Choosing N-representability conditions beyond P, Q and G: 10 electrons in 8 orbitals of the cation N=[NH+]F with its N1–N2 bond stretched to 2.25 Å

The cation FH₂N₂⁺ (SMILES N=[NH+]F, with its heavy atoms numbered from the left), with its N1–N2 bond stretched from 1.16 to 2.25 Å. It lies in the xy plane. Bond lengths in Å: N1–H4 1.03; N2–H5 1.05. We keep 10 electrons in 8 localized RHF/cc-pVDZ orbitals, and freeze the other 14. Filled in the mean field: 1 = σ(N1–H4), 2 = σ(N1–N2–H5), 3 = sp(N1), 4 = p(F), 5 = πz(N1–N2). Empty: 6 = πz*(N1–N2), 7 = σ*(N1–N2), 8 = σ*(N1–H4).

H = Σ h_pq E_pq + ½ Σ (pq|rs)(E_pq E_rs − δ_qr E_ps), where E_pq = a_p†a_q + b_p†b_q, and a and b annihilate up and down electrons. Our bounds are for this finite model, defined by these rounded integrals, with h_pq = h_qp, (pq|rs) = (qp|rs) = (rs|pq) and all others zero. Repulsion integrals under 15 were replaced by their mean field. All energies are in millihartree.
h11 = −4651, h22 = −4028, h33 = −4600, h44 = −3618, h55 = −3854, h66 = −4221, h77 = −4246, h88 = −3283, h12 = −12, h13 = −259, h14 = 2, h18 = −551, h23 = −78, h24 = −13, h27 = −212, h28 = −30, h34 = −6, h37 = −133, h38 = −9, h47 = −153, h56 = −228, h78 = −19
(11|11) = 829, (11|22) = 311, (11|33) = 523, (11|44) = 164, (11|55) = 290, (11|66) = 509, (11|77) = 466, (11|88) = 675, (22|22) = 482, (22|33) = 346, (22|44) = 283, (22|55) = 442, (22|66) = 375, (22|77) = 436, (22|88) = 271, (33|33) = 816, (33|44) = 167, (33|55) = 327, (33|66) = 566, (33|77) = 517, (33|88) = 461, (44|44) = 886, (44|55) = 297, (44|66) = 228, (44|77) = 278, (44|88) = 154, (55|55) = 509, (55|66) = 396, (55|77) = 417, (55|88) = 255, (66|66) = 538, (66|77) = 479, (66|88) = 425, (77|77) = 536, (77|88) = 392, (88|88) = 651
(12|12) = 16, (13|13) = 15, (16|16) = 42, (17|17) = 35, (18|18) = 159, (23|23) = 27, (25|25) = 20, (27|27) = 154, (35|35) = 23, (36|36) = 82, (37|37) = 65, (38|38) = 31, (47|47) = 26, (56|56) = 168, (57|57) = 19, (67|67) = 24, (68|68) = 18, (78|78) = 17
(11|13) = 22, (11|18) = 78, (11|24) = 26, (11|27) = 158, (11|28) = 15, (11|38) = 44, (11|47) = 47, (11|56) = 165, (22|18) = 52, (22|23) = 16, (22|27) = −71, (22|37) = 28, (22|47) = 23, (22|56) = −67, (33|18) = 138, (33|24) = 28, (33|27) = 167, (33|38) = −59, (33|47) = 53, (33|56) = 176, (33|78) = −30, (44|24) = −16, (44|27) = −66, (44|37) = 15, (44|47) = −105, (44|56) = −72, (55|18) = 46, (55|27) = −85, (55|37) = 23, (55|47) = 17, (55|56) = −109, (66|13) = 20, (66|18) = 117, (66|27) = 79, (66|47) = 38, (66|56) = 95, (77|13) = 15, (77|18) = 105, (77|27) = 38, (77|37) = 25, (77|47) = 36, (77|56) = 32, (88|12) = −16, (88|24) = 21, (88|27) = 122, (88|28) = 17, (88|38) = 40, (88|47) = 37, (88|56) = 128
(12|17) = 23, (12|37) = 18, (13|18) = 19, (15|16) = 23, (15|36) = 18, (16|35) = 18, (16|36) = 34, (16|68) = 24, (17|23) = 17, (17|37) = 26, (17|78) = 20, (18|27) = 49, (18|38) = −19, (18|56) = 49, (23|37) = 41, (24|27) = 23, (24|56) = 21, (27|47) = 17, (27|56) = 135, (35|36) = 43, (36|68) = 17, (37|38) = −15, (47|56) = 17

How cheaply can we bound the energy E of the lowest singlet to within 1.5? The variational 2-RDM (two-electron reduced density matrix) lower bound, or bootstrap, is a semidefinite program. Its unknowns are the one- and two-body moments (expectation values), and it minimizes ⟨H⟩ under conditions that the true state meets. The moments that it finds, the minimizer, need not be those of any state. They can be taken real, and averaged over spin rotations and the changes of orbitals' signs that leave H unchanged. We start with the sum rules ⟨N⟩ = 10, ⟨E_pq N⟩ = 10⟨E_pq⟩ and ⟨S²⟩ = 0, and with ⟨O†O⟩ ≥ 0 for every O that removes two electrons (the P condition), adds two (Q) or moves one (G). At each step we try further conditions, going on to larger ones, up to a limit, if none gains much. We shortlist them by their results, and from that list keep the cheapest that meets the target, or else the cheapest that gains at least nine tenths as much as the best.

For orbital 1, say, α1 = a1†a1, β1 = b1†b1, α1′ = 1 − α1, n1 = E11, m1 = 2 − n1, S1 is its spin, and z1 and d1 project on zero and double occupation. A configuration lists the number of electrons in each orbital. The upper bound comes from a trial state, here the lowest singlet eigenvector, at −25813.78. Its main configurations, with their weights rounded down, are 22222000 47.9%, 22220200 16.2%, 22221100 15.8%, 21221110 5.5%, 21222010 3.7%, 21220210 2.6%. Numbers are computed in floating point unless they are called proved. Proved bounds are rounded outwards. Unproved energies and gains can be off by 1 in their last digit, as we round them so that they add up. Working uses the printed numbers, an expectation value given without working uses the unrounded moments, and a 0 may be a small number rounded.

Step 1. P, Q and G give −25836.02, which leaves a gap of 22.24. We show a few of the moments, rounded, in units of 10⁻⁴. We mostly pick ones that differ a lot from the trial state's, or that a test below depends on.
moment | meaning | trial state | minimizer
d7 | σ*(N1–N2) doubly occupied | 120 | 377
z1 | σ(N1–H4) empty | 80 | 135
m5n6 | holes in πz(N1–N2) times electrons in πz*(N1–N2) | 10737 | 10077
S2·S6 | spin correlation of σ(N1–N2–H5) and πz*(N1–N2) | −20 | −150
E31 | an electron from σ(N1–H4) to sp(N1) | 231 | 288
E72² | a pair from σ(N1–N2–H5) to σ*(N1–N2) | −255 | −1697
E72E65 | electrons from σ(N1–N2–H5) to σ*(N1–N2) and from πz(N1–N2) to πz*(N1–N2) | −2183 | −3507
Against the trial state, the minimizer changes the terms of H that move no electrons by +11.3. Among the others, it saves most on moving two electrons from σ(N1–N2–H5) and πz(N1–N2) to πz*(N1–N2) and σ*(N1–N2) (−35.7), then a pair from σ(N1–N2–H5) to σ*(N1–N2) (−22.2).
With K = n6 + n7 + n8 electrons excited, ⟨K(K − 1)⟩/⟨K⟩ would be 1 for double excitations alone. It is 0.97 in the trial state and 1.23 in the minimizer, whose excitations come in larger bunches.

Erdahl's T1 condition is ⟨O†O + OO†⟩ ≥ 0 for any sum O of products of three annihilators. The three-body terms cancel. T2 is like T1, but for products of a creator followed by two annihilators. The negative eigenvalues of the whole T1 matrix, over spin orbitals, add up to −4681 in those units, with most weight on products of the orbitals 158 (7%), 367 (6%), 256 (6%) and 178 (5%). Those of T2 add up to −25760, led by 7†56 (3%), 5†56 (2%), 6†56 (2%) and 7†67 (2%).

To find the numbered tests, we scan thousands of simple inequalities at the minimizer, and pick a few that it breaks, favouring short ones with a large estimated gain. For contrast, we sometimes add one that it meets.

(1) This tests the amplitude for moving an electron from σ(N1–H4) to sp(N1) with the T2 operators u = b1†a1a3, v = b3†a1a3 and w = b8†a3a8, writing (u,v) for ⟨u†v + vu†⟩.
(u,u) = ⟨α1β1′α3 + α1′β1α3′⟩ = ⟨β1′ − α1′β1′ + α1′α3′ − β1′α3′⟩ = 206 − 135 + 45 − 55 = 61
(v,v) = ⟨α1α3β3′ + α1′α3′β3⟩ = ⟨β3′ + α1′α3′ − α1′β3′ − α3′β3′⟩ = 440 + 45 − 55 − 159 = 271
(w,w) = ⟨α3α8β8′ + α3′α8′β8⟩ = ⟨α8 − α3′α8 + α3′β8 − α8β8⟩ = 167 − 71 + 63 − 139 = 20
(u,v) = ⟨−b3†b1 + b3†b1α1′ + b3†b1α3′⟩ = −144 + 17 + (−14) = −141
(u,w) = ⟨a1†b8†b1a8⟩ = 16
(v,w) = ⟨a8†b3†b8a1⟩ = −11
For O = 2u + v − w, (O,O) = 4(61) + 271 + 20 + 4(−141) − 4(16) − 2(−11) = −71, which is impossible. The trial state gives 31.

T2′ extends T2 by letting each of its two squares add its own single annihilators, on any of the same orbitals, to O. Braces limit O to some orbitals. Three sets in braces give the orbitals for each of O's three factors. We can ask that a few orbitals have a positive reduced density matrix, with only the electron numbers and spins that the other orbitals can complete. Its higher moments are new unknowns, shared with any other condition on those orbitals.
A condition's cost is its number of Lagrange multipliers: one for an equation or inequality, and r(r + 1)/2 for each spin block with r rows, which makes 6304 for P, Q and G. Its least eigenvalue is that of its matrix at the current minimizer, in the moments' units, with a row for each distinct product of operators. Its gain is the rise in the bound when we add it and solve again. A density matrix has a row for each allowed state. Higher moments are chosen to make the least eigenvalue as large as possible, even where kept conditions share them.
To search for good orbitals for a type of condition, we estimate the gains of many choices, solve with up to three of the most promising, and list the best. Other candidates may just take the orbitals of a numbered test. In all we solve with 18 conditions, and list 9.
condition | cost | least eigenvalue | gain
density matrix of {1,3,8} | 105 | −4.4 | 2.66
T2 on {2,3,7,8}†{5,6}{5,6} | 146 | −90 | 0.27
T1 on {1,3,7,8} | 220 | −47 | 1.59
T2′ on {1,3,8} | 606 | −48 | 2.20
T2′ on {2,5,6,7}†{5,6}{6,7} | 744 | −127 | 0.55
T1 on {1,2,3,7,8} | 875 | −67 | 2.50
density matrix of {1,3,6,8} | 902 | −1.9 | 4.59
T1 on {3,8}{1,2,6,8}{1,3,6,7,8} | 1171 | −50 | 1.81
T2′ on {2,5,6,7}†{5,6}{2,5,6,7} | 1806 | −215 | 1.81
We keep the density matrix of {1,3,6,8}, and the gap falls to 17.65.

Step 2. The unit is now 10⁻³.
moment | meaning | trial state | minimizer
m5 | holes in πz(N1–N2) | 657 | 604
n6 | electrons in πz*(N1–N2) | 658 | 615
m5n6 | holes in πz(N1–N2) times electrons in πz*(N1–N2) | 1074 | 1004
n6n7 | electrons in πz*(N1–N2) times electrons in σ*(N1–N2) | 172 | 221
E72E65 | electrons from σ(N1–N2–H5) to σ*(N1–N2) and from πz(N1–N2) to πz*(N1–N2) | −218 | −348
⟨K(K − 1)⟩/⟨K⟩ is 1.18, against 0.97 in the trial state.

The negative eigenvalues of T1 add up to −376, led by 256 (7%), 158 (6%), 367 (6%) and 567 (5%). Those of T2 add up to −2003, led by 7†56 (4%), 6†56 (3%), 5†56 (3%) and 7†67 (2%).

(2) This tests the amplitude for moving a pair from πz(N1–N2) to πz*(N1–N2) with the T2 operators u = b7†a5a6, v = b6†a5a7 and w = b5†a6a7.
(u,u) = ⟨α5α6β7′ + α5′α6′β7⟩ = ⟨α6 − α5′α6 + α5′β7 − α6β7⟩ = 308 − 302 + 50 − 55 = 1
(v,v) = ⟨α5β6′α7 + α5′β6α7′⟩ = ⟨α7 + α5′β6 − α5′α7 − β6α7⟩ = 120 + 200 − 51 − 55 = 214
(w,w) = ⟨β5′α6α7 + β5α6′α7′⟩ = ⟨1 − β5′ − α6 − α7 + β5′α6 + β5′α7 + α6α7⟩ = 1000 − 302 − 308 − 120 + 200 + 50 + 55 = 575
(u,v) = ⟨−a7†b7†b6a6⟩ = 4
(u,w) = ⟨a7†b7†b5a5⟩ = −19
(v,w) = ⟨−a6†b6†b5a5⟩ = 333
For O = 10u − 5v + 3w, (O,O) = 100(1) + 25(214) + 9(575) − 100(4) + 60(−19) − 30(333) = −905, which is impossible. The trial state gives 488.

A triangle inequality says that the probabilities of an occupation pattern on three spin orbitals and of its opposite have a nonnegative sum.
We solve with 14 conditions, and list 9.
condition | cost | least eigenvalue | gain
(2) with any coefficients | 6 | −6.4 | 0.12
density matrix of {1,3,8} | 105 | 0.01 | 0.00
density matrix of {5,6,7} | 105 | −1.2 | 0.40
T2 on {5,6,7} | 423 | −11 | 0.25
T2′ on {2,3,7}†{3,5}{5,6} | 541 | −10 | 0.39
T2′ on {5,6,7} | 606 | −11 | 0.25
T1 on {2,3,5,6,7} | 875 | −20 | 1.47
density matrix of {2,5,6,7} | 902 | −0.72 | 6.83
all triangle inequalities | 1120 | 0.30 | 0.00
The last addition has cut the gain of the density matrix of {1,3,8} from 2.66 to 0.00. We keep the density matrix of {2,5,6,7}, and the gap falls to 10.82.

Step 3. The unit is now 10⁻⁴.
moment | meaning | trial state | minimizer
m5 | holes in πz(N1–N2) | 6566 | 6214
m1n8 | holes in σ(N1–H4) times electrons in σ*(N1–H4) | 353 | 473
m5n6 | holes in πz(N1–N2) times electrons in πz*(N1–N2) | 10737 | 10227
n7n8 | electrons in σ*(N1–N2) times electrons in σ*(N1–H4) | 56 | 304
E72E65 | electrons from σ(N1–N2–H5) to σ*(N1–N2) and from πz(N1–N2) to πz*(N1–N2) | −2183 | −2546
⟨K(K − 1)⟩/⟨K⟩ is 1.13, against 0.97 in the trial state.

The negative eigenvalues of T1 add up to −2634, led by 158 (11%), 367 (10%), 128 (5%) and 138 (4%). Those of T2 add up to −13491, led by 3†36 (2%), 6†56 (2%), 6†18 (2%) and 3†35 (2%).

(3) This tests the amplitude for moving an electron from σ*(N1–N2) to σ*(N1–H4) with the T2 operators u = b7†a1a8, v = b8†a7a8, w = b1†a2a8 and x = b7†a1a7.
(u,u) = ⟨α1β7′α8 + α1′β7α8′⟩ = ⟨α8 + α1′β7 − α1′α8 − β7α8⟩ = 157 + 63 − 128 − 80 = 12
(v,v) = ⟨α7α8β8′ + α7′α8′β8⟩ = ⟨β8 + α7α8 − α7β8 − α8β8⟩ = 157 + 72 − 80 − 119 = 30
(w,w) = ⟨β1′α2α8 + β1α2′α8′⟩ = ⟨α2′ − β1′α2′ + β1′α8 − α2′α8⟩ = 659 − 31 + 108 − 54 = 682
(x,x) = ⟨α1α7β7′ + α1′α7′β7⟩ = ⟨α7 − α1′α7 + α1′β7 − α7β7⟩ = 1085 − 104 + 63 − 194 = 850
(u,v) = ⟨−a7†b7†b8a1⟩ = 5
(u,w) = ⟨−a2†b7†b1a1⟩ = 78
(u,x) = ⟨a8†a7 − a8†a7α1′ − a8†a7β7⟩ = 148 − 24 − (−11) = 135
(v,w) = ⟨−a2†b8†b1a7⟩ = −118
(v,x) = ⟨a8†b7†b8a1⟩ = −6
(w,x) = 0
For O = 6u − 3v − w − x, (O,O) = 36(12) + 9(30) + 682 + 850 − 36(5) − 12(78) − 12(135) + 6(−118) + 6(−6) + 2(0) = −1246, which is impossible. The trial state gives 759. Mixing in 1246/2005 ≈ 62% of the trial state would repair it, so alone it can close at most that much of the gap.

We solve with 25 conditions, and list 12. From a long list like this one we also drop some at random, but never the best of all.
condition | cost | least eigenvalue | gain
(3) alone | 1 | – | 0.14
T2′ on {1,2} | 81 | 15 | 0.00
T1 on {1,3,7,8} | 220 | −15 | 0.55
T1 on {2,3,5,6,7} | 875 | −45 | 0.19
density matrix of {1,2,7,8} | 902 | −1.2 | 1.57
density matrix of {3,5,6,7} | 902 | −2.7 | 1.84
T2 on {1,3,7,8}†{5,6}{1,2,3} | 1476 | −76 | 1.18
T2′ on {1,2,3,5}†{5,6}{3,6,7} | 1806 | −95 | 0.99
T2′ on {1,3,5,6,7,8}†{5,6}{1,3,6} | 3546 | −88 | 1.19
T1 on {1,2,3,5,6,7,8} | 6958 | −107 | 2.63
T2′ on {1,2,3,5,8}†{5,6}{1,3,6,7,8} | 7030 | −123 | 2.10
T1 on {1,3,6,7}{1,2,3,5,6,7}{1,2,4,5,6,7,8} | 9954 | −111 | 2.55
We keep T1 on {1,2,3,5,6,7,8}, and the gap falls to 8.19.

Step 4.
moment | meaning | trial state | minimizer
m5 | holes in πz(N1–N2) | 6566 | 6226
m5n6 | holes in πz(N1–N2) times electrons in πz*(N1–N2) | 10737 | 10238
S5·S6 | spin correlation of πz(N1–N2) and πz*(N1–N2) | −1773 | −1636
E72² | a pair from σ(N1–N2–H5) to σ*(N1–N2) | −255 | −686
E72E65 | electrons from σ(N1–N2–H5) to σ*(N1–N2) and from πz(N1–N2) to πz*(N1–N2) | −2183 | −2509
Against the trial state, the minimizer changes the terms of H that move no electrons by +3.8. Among the others, it saves most on moving two electrons from σ(N1–N2–H5) and πz(N1–N2) to πz*(N1–N2) and σ*(N1–N2) (−8.8), then a pair from σ(N1–N2–H5) to σ*(N1–N2) (−6.6).

The negative eigenvalues of T1 add up to −365, led by 148 (22%), 367 (7%), 377 (6%) and 128 (5%). Those of T2 add up to −5954, led by 6†56 (3%), 3†35 (3%), 3†36 (3%) and 5†56 (3%).

(4) X = m1 + m4 − n8, or 4 less the electrons in σ(N1–H4), p(F) and σ*(N1–H4), takes integer values, so X² ≥ X.
⟨X⟩ = ⟨m1 + m4 − n8⟩ = 360 + 142 − 278 = 224
⟨X²⟩ = ⟨m1 + m4 + n8 + 2 z1 + 2 z4 + 2 d8 + 2 m1m4 − 2 m1n8 − 2 m4n8⟩ = 360 + 142 + 278 + 2(97) + 2(5) + 2(101) + 2(46) − 2(413) − 2(88) = 276
⟨½X(X − 1)⟩ = ½(276) − ½(224) = 26, so it holds. The trial state gives 51.

Doublet or quartet limits O to that spin.
condition | cost | least eigenvalue | gain
density matrices of {1,2,3}, {1,2,4}, {1,7,8} and {3,5,6} | 420 | −1.1 | 0.31
all triangle inequalities | 1120 | 7.4 | 0.00
T2 on {1,3,5,6,7} | 9150 | −45 | 0.41
T1 on {1,3,6,7,8}{2,3,6,7,8}{1,2,4,5,6,7,8} | 10866 | −27 | 0.40
T2 on {2,3,4,5,6,7}†{2,5,6,7}{3,5,6,7} | 11421 | −93 | 0.87
all of T1 | 15792 | −30 | 0.61
quartet T2 | 25200 | −61 | 2.28
T2 on {1,2,3,5,6,7} | 27531 | −91 | 1.51
We keep quartet T2, and the gap falls to 5.91.

Step 5.
moment | meaning | trial state | minimizer
m5 | holes in πz(N1–N2) | 6566 | 6260
n6 | electrons in πz*(N1–N2) | 6584 | 6367
m5n6 | holes in πz(N1–N2) times electrons in πz*(N1–N2) | 10737 | 10281
E72² | a pair from σ(N1–N2–H5) to σ*(N1–N2) | −255 | −596
E72E65 | electrons from σ(N1–N2–H5) to σ*(N1–N2) and from πz(N1–N2) to πz*(N1–N2) | −2183 | −2475

The negative eigenvalues of T1 add up to −71, led by 148 (31%), 277 (14%), 377 (11%) and 188 (5%). Those of T2 add up to −1244, led by 5†56 (7%), 6†56 (6%), 5†66 (4%) and 6†55 (4%).

We solve with 8 conditions, and list 7.
condition | cost | least eigenvalue | gain
density matrix of {3,5,6,7} | 902 | −0.82 | 0.60
T1 on {6,7,8}{1,2,3,7,8}{1,2,3,4,5,6,8} | 7501 | −4.1 | 0.01
T2 on {2,3,5,6,7}†{2,5,6,7}{2,3,5,6,7} | 8535 | −48 | 0.19
all of T1 | 15792 | −8.2 | 0.10
T2 on {1,2,3,5,6,7} | 27531 | −60 | 0.46
T2′ on {2,3,4,5,6,7}†{2,4,5,6,7}{2,3,4,5,6,7} | 28848 | −93 | 1.26
T2′ on {1,2,3,5,6,7,8}†{1,2,5,6,7,8}{1,2,3,5,6,7,8} | 72303 | −104 | 2.93
We keep T2′ on {1,2,3,5,6,7,8}†{1,2,5,6,7,8}{1,2,3,5,6,7,8}, and the gap falls to 2.98.

Step 6.
moment | meaning | trial state | minimizer
m5 | holes in πz(N1–N2) | 6566 | 6334
n6 | electrons in πz*(N1–N2) | 6584 | 6383
m5n6 | holes in πz(N1–N2) times electrons in πz*(N1–N2) | 10737 | 10333
E72² | a pair from σ(N1–N2–H5) to σ*(N1–N2) | −255 | −379
E72E65 | electrons from σ(N1–N2–H5) to σ*(N1–N2) and from πz(N1–N2) to πz*(N1–N2) | −2183 | −2399

The negative eigenvalues of T2 add up to −332, led by 5†56 (7%), 6†56 (5%), 4†27 (4%) and 5†26 (3%).

condition | cost | least eigenvalue | gain
all triangle inequalities | 1120 | 5.4 | 0.00
T2 on {2,4,5,6,7} | 9150 | −1.9 | 0.00
T2 on {1,2,3,4,5,6,7}†{2,3,7}{2,3,4,5,6,7} | 21525 | −21 | 0.19
T2′ on {2,3,4,5,6,7}†{2,4,5,6,7}{2,3,4,5,6,7} | 28848 | −37 | 0.52
T2′ on {2,3,4,5,6,7}†{2,3,4,5,7}{1,2,3,4,6,7,8} | 69295 | −44 | 0.76
We keep T2′ on {2,3,4,5,6,7}†{2,3,4,5,7}{1,2,3,4,6,7,8}, and the gap falls to 2.22.

In one more step we solve with 5 conditions, but the one that we would keep narrows the gap by under 1%. We stop without it.

These six additions cost 175560, and fall short of the target. Leaving out each addition in turn would lose 0.00, 0.62, 0.00, 0.02, 1.91 and 0.76. For comparison, P, Q and G would leave 14.96 with all of T1 at a cost of 15792, or 1.91 with all of T2′ at a cost of 164856.

For the conditions that we kept, the Lagrange multipliers write H as a constant plus terms with nonnegative expectation values (a sum-of-squares certificate, too long to print). Rounding them and the trial state, checking in exact arithmetic and rounding the result outwards proves −25816.00 ≤ E ≤ −25813.77.
Evaluating the certificate in the trial state shows where the remaining gap is, rounded so as to add up: 0.03 in P, 0.15 in Q, 0.14 in G, 0.29 in the density matrix of {2,5,6,7}, 0.02 in T1 on {1,2,3,5,6,7,8}, 0.17 in quartet T2, 0.92 in T2′ on {1,2,3,5,6,7,8}†{1,2,5,6,7,8}{1,2,3,5,6,7,8} and 0.50 in T2′ on {2,3,4,5,6,7}†{2,3,4,5,7}{1,2,3,4,6,7,8}. The other condition has under 0.01.